Lehmann's bounds on three ¹Σ⁺ and two ³Σ⁺ levels of LiHe³⁺ at R = 0.4 bohr

Two electrons move in the continuum around fixed nuclei: Li and He are a distance R apart, where R = 0.4. In atomic units Ĥ = h₁ + h₂ + 1/r₁₂, with h = −∇²/2 − 3/r_Li − 2/r_He. Energies omit the nuclear repulsion, 6/0.4 = 15. The point group is C∞v, of whose rotations about the z axis only multiples of 45° are used to sort the states. In each of the sectors ¹Σ⁺ (totally symmetric) and ³Σ⁺, the levels are E₀ ≤ E₁ ≤ …, with each multiplet counted once. Enclose the lowest few together.

Energy bounds are rounded outwards (lower ones and ρ down, upper ones up), and certified gaps are rounded up. Heights above E₀ and their percentages come from the printed bounds.

The states of h below −0.65 are counted by the eigenvalues above 1 of its Birman–Schwinger kernel. Expanding that in 1300 Sturmians, with a bound on the rest, shows that eigenvalue number 31 is at most 0.899, so there are only 30: 10×σ + 6×π + 3×δ + φ. Gaussian orbitals |i⟩ approximate those, and 5×σ + 3×π + δ more allow for correlation. Bounds on their residuals prove h ≥ Σ eᵢ|i⟩⟨i| − 0.65(1 − P), where P projects on all 43. These are the main ones used below, with their radius about the centre of charge, their mean inverse distance from each kind of centre (which shows where they sit) and their e:

orbital | √⟨r²⟩ | ⟨1/r_Li⟩ | ⟨1/r_He⟩ | e
1σ | 0.460 | 3.35 | 2.77 | −9.220
2σ | 0.975 | 1.50 | 1.59 | −3.505
3σ | 1.51 | 1.01 | 0.92 | −2.665
4σ | 2.5 | 0.62 | 0.64 | −1.490
5σ | 2.2 | 0.57 | 0.57 | −1.407
6σ | 3.2 | 0.48 | 0.45 | −1.248

Without repulsion a configuration has its bare energy, the sum of its e. A state with an electron outside P is only known to lie above −9.220 − 0.65 = −9.870, a ceiling on every bound from these orbitals. Bazley's projection restores part of the repulsion: by Cauchy–Schwarz, 1/r₁₂ is at least the operator that is (Q r₁₂ Q)⁻¹ on a set Q of configurations and 0 elsewhere, so that replacement lowers every level.

Alone in Q, a configuration is lifted by 1/⟨r₁₂⟩, which is less than its true ⟨1/r₁₂⟩, while the others stay at their bare energies. The lowest few are:

sector | configuration | bare | ⟨r₁₂⟩ | bare + 1/⟨r₁₂⟩ | ⟨1/r₁₂⟩
¹Σ⁺ | (1σ)² | −9.220 − 9.220 = −18.440 | 0.5859 | −16.73 | 2.28
¹Σ⁺ | 1σ 2σ | −9.220 − 3.505 = −12.725 | 0.9049 | −11.62 | 1.54
¹Σ⁺ | 1σ 3σ | −9.220 − 2.665 = −11.885 | 1.454 | −11.20 | 0.962
¹Σ⁺ | 1σ 4σ | −9.220 − 1.490 = −10.710 | 2.363 | −10.29 | 0.613
¹Σ⁺ | 1σ 5σ | −9.220 − 1.407 = −10.627 | 2.105 | −10.15 | 0.570
³Σ⁺ | 1σ 2σ | −9.220 − 3.505 = −12.725 | 1.059 | −11.78 | 1.13
³Σ⁺ | 1σ 3σ | −9.220 − 2.665 = −11.885 | 1.480 | −11.21 | 0.789
³Σ⁺ | 1σ 4σ | −9.220 − 1.490 = −10.710 | 2.380 | −10.29 | 0.534
³Σ⁺ | 1σ 5σ | −9.220 − 1.407 = −10.627 | 2.107 | −10.15 | 0.562
³Σ⁺ | 1σ 6σ | −9.220 − 1.248 = −10.468 | 3.036 | −10.14 | 0.415

That projection supplies a ρ ≤ Eₙ. Take the lowest n Ritz functions ψ of K correlated Gaussians, with upper bounds λ and residuals r = (Ĥ − λ)ψ. If their matrix of (Ĥ − x)(Ĥ − ρ) has k negative eigenvalues, then at least k levels lie between x and ρ, so Eₙ₋ₖ > x. That is Lehmann's bound. Even with half its kinetic energy, h is certified to stay above −14.6. So with T the electrons' kinetic energy and any s > 0, Ĥ + c ≥ (T + s)/2 for c = 29.2 + s/2. Dividing the product by Ĥ + c gives a weighted bound, in which (ρ + c)μ takes the place of ‖r‖² when x is near λ, for a certified μ ≥ 2⟨r|(T + s)⁻¹|r⟩. For comparison, "one by one" estimates the gap from applying that to single functions from the top down, each taking as its ρ the better of the result for the level above and Bazley's bound on it.

¹Σ⁺ has 15·16/2 (σ⊗σ) + 9·10/2 (π⊗π) + 4·5/2 (δ⊗δ) + 1·2/2 (φ⊗φ) = 176 configurations. With Q made from the lowest orbitals:

orbitals | size of Q | E₀ ≥ | E₁ ≥ | E₂ ≥ | E₃ ≥
1 | 1 | −16.734 | −12.725 | −11.885 | −10.710
2 | 3 | −16.719 | −11.885 | −11.618 | −10.710
4 | 4 | −16.710 | −11.885 | −11.618 | −10.710
5 | 7 | −16.668 | −11.618 | −11.157 | −10.710
7 | 16 | −16.663 | −11.578 | −11.156 | −10.468
13 | 22 | −16.659 | −11.575 | −11.156 | −10.468
18 | 47 | −16.647 | −11.563 | −11.132 | −10.230
30 | 83 | −16.641 | −11.562 | −11.125 | −10.230
36 | 117 | −16.586 | −11.518 | −11.089 | −10.202
43 | 176 | −16.392 | −11.426 | −11.034 | −10.174

Take n = 3, ρ = −10.174, s = 10 and c = 34.2. In brackets is each Ritz value's gap to its weighted lower bound, with both rounded outwards:

K | λ₀ | λ₁ | λ₂ | seconds
12 | −16.192 (2.251) | −11.132 (5.933) | −10.896 (4.749) | 0.7
24 | −16.258 (0.212) | −11.330 (1.929) | −10.986 (1.350) | 1.3
48 | −16.278 (0.034) | −11.371 (0.304) | −11.008 (0.187) | 3.0
96 | −16.2815 (0.0034) | −11.376 (0.026) | −11.010 (0.021) | 8.3
192 | −16.28185 (0.00023) | −11.3774 (0.0022) | −11.0112 (0.0019) | 25
384 | −16.281870 (0.000030) | −11.37745 (0.00031) | −11.01127 (0.00023) | 96

At K = 384, the certified gaps compare with the estimates from the matrix's diagonal alone:

level | ‖r‖²/(ρ − λ) | unweighted gap | μ(ρ + c)/(ρ − λ) | weighted gap | one by one
E₀ | 0.696/6.107870 ≈ 0.11 | 0.12 | 7.45×10⁻⁶·24.026/6.107870 ≈ 2.9×10⁻⁵ | 0.000030 | 3.5×10⁻⁵
E₁ | 0.826/1.20345 ≈ 0.69 | 0.69 | 1.52×10⁻⁵·24.026/1.20345 ≈ 0.00030 | 0.00031 | 0.00096
E₂ | 0.745/0.83727 ≈ 0.89 | 0.89 | 7.45×10⁻⁶·24.026/0.83727 ≈ 0.00021 | 0.00023 | 0.00021

level | leading configurations (uncertified) | best enclosure | height above E₀
E₀ | (1σ)² 98% | [−16.281900, −16.281870] | —
E₁ | 1σ 2σ 92%, 1σ 4σ 6% | [−11.37776, −11.37745] | [4.904110, 4.904450] (±0.0035%)
E₂ | 1σ 3σ 93% | [−11.01150, −11.01127] | [5.270370, 5.270630] (±0.0025%)

³Σ⁺ has 15·14/2 (σ⊗σ) + 9·8/2 (π⊗π) + 4·3/2 (δ⊗δ) = 147 configurations. With Q made from the lowest orbitals:

orbitals | size of Q | E₀ ≥ | E₁ ≥ | E₂ ≥
2 | 1 | −11.885 | −11.781 | −10.710
5 | 3 | −11.768 | −11.209 | −10.710
7 | 10 | −11.745 | −11.207 | −10.468
13 | 13 | −11.744 | −11.205 | −10.468
18 | 34 | −11.735 | −11.188 | −10.255
30 | 63 | −11.734 | −11.182 | −10.255
36 | 93 | −11.705 | −11.158 | −10.234
43 | 147 | −11.661 | −11.139 | −10.222

Take n = 2, ρ = −10.222, s = 10 and c = 34.2. In brackets is each Ritz value's gap to its weighted lower bound, with both rounded outwards:

K | λ₀ | λ₁ | seconds
8 | −11.390 (6.457) | −10.996 (5.976) | 0.4
16 | −11.593 (1.810) | −11.100 (1.699) | 0.7
32 | −11.639 (0.322) | −11.1300 (0.2209) | 1.6
64 | −11.647 (0.032) | −11.1335 (0.0340) | 4.3
128 | −11.6486 (0.0027) | −11.1340 (0.0026) | 12
256 | −11.64869 (0.00036) | −11.13411 (0.00021) | 40

At K = 256, the certified gaps compare with the estimates from the matrix's diagonal alone:

level | ‖r‖²/(ρ − λ) | unweighted gap | μ(ρ + c)/(ρ − λ) | weighted gap | one by one
E₀ | 0.640/1.42669 ≈ 0.45 | 0.46 | 2.09×10⁻⁵·23.978/1.42669 ≈ 0.00035 | 0.00036 | 0.00094
E₁ | 0.572/0.91211 ≈ 0.63 | 0.63 | 7.63×10⁻⁶·23.978/0.91211 ≈ 0.00020 | 0.00021 | 0.00020

level | leading configurations (uncertified) | best enclosure | height above E₀
E₀ | 1σ 2σ 97% | [−11.64905, −11.64869] | —
E₁ | 1σ 3σ 97% | [−11.13432, −11.13411] | [0.51437, 0.51494] (±0.055%)